Lowest level of a dodecomino with free, attractive and repulsive walls

· · A · ·
· B C D ·
· E F G H
I J K · ·
· L · · ·

In the union of these 12 unit squares, a particle has the energy ∫|∇ψ|² + ∮αψ², so that ∂ψ/∂n + αψ = 0 on the boundary. Here α = 5 along the left of BE and the bottom of GH; α = −1 along the left of L, the bottom of L and the top of A; and α = 0 (free, or Neumann) on every other wall. Bound the lowest eigenvalue λ, in the continuum, and decide its sign. How does λ respond to a change of one wall?

Bounds are rounded outwards (lower ones down, upper ones up). Gaps come from the printed numbers.

A constant ψ gives λ ≤ (5×4 − 1×3)/12 = 17/12. Along a straight run of squares, the energy per unit probability is at least the lowest level of an interval with the same length and end coefficients.

direction | runs | length | α at the ends | level ≥
along x | A | 1 | 0, 0 | 0
along x | BCD | 3 | 0, 5 | 0.241
along x | EFGH | 4 | 0, 5 | 0.139
along x | IJK | 3 | 0, 0 | 0
along x | L | 1 | −1, 0 | −1.440
along y | ACFK, BEJL | 4 | −1, 0 | −1.002
along y | DG | 2 | 0, 5 | 0.510
along y | H | 1 | 0, 5 | 1.726
along y | I | 1 | 0, 0 | 0

No square's two runs are cheaper than L's, so slicing gives λ ≥ −2.442.

From above, try a piecewise bilinear ψ with these corner values:

 ·  ·  0  0  ·  ·
 ·  0  0  0  0  ·
 ·  0  0  0  0  0
 1  0  0  0  0  0
 0  3  2  0  ·  ·
 · 16  9  ·  ·  ·

Summed over A to L, ∫|∇ψ|² = (0 + 0 + 0 + 0 + 0 + 0 + 0 + 0 + 28 + 40 + 16 + 732)/6 = 136 and ∫ψ² = (0 + 0 + 0 + 0 + 0 + 0 + 0 + 0 + 46 + 76 + 16 + 2382)/36 = 70. The integral of ψ² is 794/3 where α = −1 and 0 where α = 5. So λ ≤ −193/105 ≤ −1.838.

Hersch's method gives each shared edge its own number p, and adds p∫ψ² over that edge to the energy on one side and −p∫ψ² on the other, which changes nothing in total. Each square then separates into intervals with these Robin coefficients at their ends (α at walls), and λ is at least the lowest square's level. The table gives each interval's two coefficients and its ground state, with rounded constants and coordinates measured within the square, and adds up the exact levels, each rounded down.

square | x ends: ground state | y ends: ground state | level ≥
A | (0, 0): 1 | (−0.8, −1): cosh(1.46y − 0.62) | −2.125
B | (5, −0.1): sin(1.25x + 0.24) | (−1.8, 0): cosh(1.88(1−y)) | 1.553 − 3.554 = −2.001
C | (0.1, 0.3): cos(0.615x − 0.16) | (−1.5, 0.8): cosh(1.54(1−y) + 0.57) | 0.378 − 2.385 = −2.007
D | (−0.3, 0): cosh(0.577(1−x)) | (−1.1, 0): cosh(1.28(1−y)) | −0.333 − 1.647 = −1.980
E | (5, 0.1): sin(1.38x + 0.27) | (−2, 1.8): cosh(2.00(1−y) + 1.5) | 1.890 − 4.016 = −2.126
F | (−0.1, 2.3): sin(1.05(1−x) + 0.43) | (−1.8, 1.5): cosh(1.81(1−y) + 1.2) | 1.098 − 3.273 = −2.175
G | (−2.3, 1.9): cosh(2.30(1−x) + 1.2) | (5, 1.1): sin(1.78y + 0.34) | −5.311 + 3.174 = −2.137
H | (−1.9, 0): cosh(1.97(1−x)) | (5, 0): cos(1.31(1−y)) | −3.900 + 1.726 = −2.174
I | (0, −1.3): cosh(1.45x) | (0, 0): 1 | −2.106
J | (1.3, 1.7): cos(1.54x − 0.70) | (−2.1, 2): cosh(2.10(1−y) + 1.8) | 2.363 − 4.417 = −2.054
K | (−1.7, 0): cosh(1.80(1−x)) | (0, 1.8): cos(1.04y) | −3.227 + 1.091 = −2.136
L | (−1, 0): cosh(1.20(1−x)) | (−1, 2.1): sinh(0.861(1−y) + 0.44) | −1.440 − 0.741 = −2.181

Hence λ ≥ −2.181, set by L. Subdividing tightens this. Each row below uses the optimal p on its grid for the lower bound, and Rayleigh–Ritz with piecewise biquadratic functions for the upper one. The best trial state's kinetic energy is 2.14. Graded parts grow as 1:3:5:… from both ends.

parts per side | numbers p | functions | lower | upper | gap/kinetic energy | time
1 | 14 | 69 | −2.175 | −2.095 | 3.7% | 6 ms
2 equal | 76 | 233 | −2.157 | −2.113 | 2.1% | 20 ms
4 graded | 344 | 849 | −2.134 | −2.122 | 0.56% | 30 ms
8 graded | 1456 | 3233 | −2.1268 | −2.1236 | 0.15% | 0.1 s
16 graded | 5984 | 12609 | −2.12475 | −2.12394 | 0.038% | 0.6 s

The attraction pulls λ below zero, which the bilinear trial state is the first to prove.

With a single wall changed, the same two methods give these enclosures of λ, for seven of the 18 walls.

wall | α | lower | upper
bottom of GH | 5 → 0 | −2.126 | −2.124
left of BE | 5 → 0 | −2.129 | −2.126
top of A | −1 → 0 | −2.126 | −2.123
bottom of L | −1 → 0 | −0.7984 | −0.7975
left of L | −1 → 0 | −0.8206 | −0.8197
right of A | 0 → ∞ | −2.126 | −2.123
left of I | 0 → ∞ | −2.118 | −2.116